Casimir inequalities for the spin-(½, 1, ½, ½, 1) Heisenberg chain of corner-sharing octahedra

Each cell n ∈ ℤ has spins aₙ, bₙ, cₙ, dₙ and fₙ of lengths ½, 1, ½, ½ and 1 (ħ = 1), and

H = Σₙ [4 (aₙ·bₙ + aₙ·cₙ + aₙ·dₙ + aₙ·fₙ + bₙ·aₙ₊₁ + cₙ·aₙ₊₁ + dₙ·aₙ₊₁ + fₙ·aₙ₊₁) − 3 (bₙ·cₙ + bₙ·dₙ + cₙ·fₙ + dₙ·fₙ)].

Bound the ground-state energy per cell, e, in exact rationals by adding angular momenta.

Bounds and percentage ranges are rounded outwards (lower ends down, upper ends up), but a fraction's decimal after ≈ is rounded to the nearest. The gap and percentages come from the printed bounds.

Averaged over n, let x = ⟨aₙ·bₙ + aₙ·fₙ + bₙ·aₙ₊₁ + fₙ·aₙ₊₁⟩/4, y = ⟨aₙ·cₙ + aₙ·dₙ + cₙ·aₙ₊₁ + dₙ·aₙ₊₁⟩/4 and z = ⟨bₙ·cₙ + bₙ·dₙ + cₙ·fₙ + dₙ·fₙ⟩/4, so that e = 16x + 16y − 12z. A block here is two groups of spins, with one coupling inside each and one between them. The pairs in a group of total length A add up to [A(A + 1) − Σs(s + 1)]/2, and groups of lengths A ≥ B have a scalar product in [−B(A + 1), AB]. A block's lowest level, averaged over its images under the lattice's symmetries, is a linear inequality on the means, and a linear program combines these.

Single bonds give x ≥ −1, y ≥ −3/4 and z ≤ 1/2, so e ≥ −16 − 12 − 6 = −34.

Blocks of three spins:
- a₂·(f₁ + b₂) ≥ −½×(2 + 1), so x ≥ −3/4 (the last optimum had −1).
- a₁·(c₁ + d₁) ≥ −½×(1 + 1), so y ≥ −1/2 (was −3/4).
Then e = 16x + 16y − 12z ≥ −12 − 8 − 6 = −26. An optimal point is x = −3/4, y = −1/2, z = 1/2.

Blocks of four spins:
- a₂·(b₁ + f₁ + b₂) ≥ −½×(3 + 1), so x ≥ −2/3 (was −3/4).
- a₂·(c₁ + d₁ + c₂) ≥ −½×(3/2 + 1), so y ≥ −5/12 (was −1/2).
Then e = 16x + 16y − 12z ≥ −32/3 − 20/3 − 6 = −70/3 ≈ −23.3333. An optimal point is x = −2/3, y = −5/12, z = 1/2.

Blocks of five spins:
- a₂·(b₁ + f₁ + b₂ + f₂) ≥ −½×(4 + 1), so x ≥ −5/8 (was −2/3).
- a₂·(c₁ + d₁ + c₂ + d₂) ≥ −½×(2 + 1), so y ≥ −3/8 (was −5/12).
Then e = 16x + 16y − 12z ≥ −10 − 6 − 6 = −22. An optimal point is x = −5/8, y = −3/8, z = 1/2.

Blocks of six spins:
- a₂·(c₁ + d₁ + f₁ + b₂ + c₂) ≥ −½×(7/2 + 1), so 2x + 3y ≥ −9/4 (was −19/8).
- a₂·(b₁ + c₁ + f₁ + b₂ + f₂) ≥ −½×(9/2 + 1), so 4x + y ≥ −11/4 (was −23/8).
Then e = (24/5)(2x + 3y) + (8/5)(4x + y) − 12z ≥ −54/5 − 22/5 − 6 = −106/5 = −21.2. An optimal point is x = −3/5, y = −7/20, z = 1/2.

All two-group blocks of up to six among nine consecutive spins (ordered a₁, b₁, c₁, d₁, f₁, a₂, …), with 15 unknowns, stay at −106/5.

From above, take products of blocks in which two groups at full length are coupled to their least total spin. The projection theorem gives the moments, and a bond between blocks has their product. Periods of 1 and 2 cells were searched.
- Single spins, repeated every cell: point a₁ up and b₁, c₁, d₁, f₁ down. Then x = −1/2, y = −1/4 and z = 1/2, so e ≤ −18.
- Pairs: nothing lower was found.
- Up to four spins: nothing lower was found.

Numerically, locally translation-invariant density matrices on 9 spins certify e ≥ −20.001 (0.6 s for the best cluster tried), and a matrix-product state of bond dimension 32 certifies e ≤ −19.927 (0.9 s). The gap between the rational bounds −106/5 and −18 is 3.20, about 16% of |e| ≈ 19.927. By the numerical bounds, the rational lower bound's own error is 37 to 40% of that gap.

The matrix-product state has x = −0.5803, y = −0.2902 and z = 0.5000 (uncertified). Its excess over −106/5 is the sum of each inequality's slack times its multiplier:

inequality | slack | multiplier | product
2x + 3y ≥ −9/4 | 0.2188 | 24/5 | 1.0502
4x + y ≥ −11/4 | 0.1386 | 8/5 | 0.2218
z ≤ 1/2 | 0.0000 | 12 | 0.0000

These products, from the rounded means, add up to 1.2720.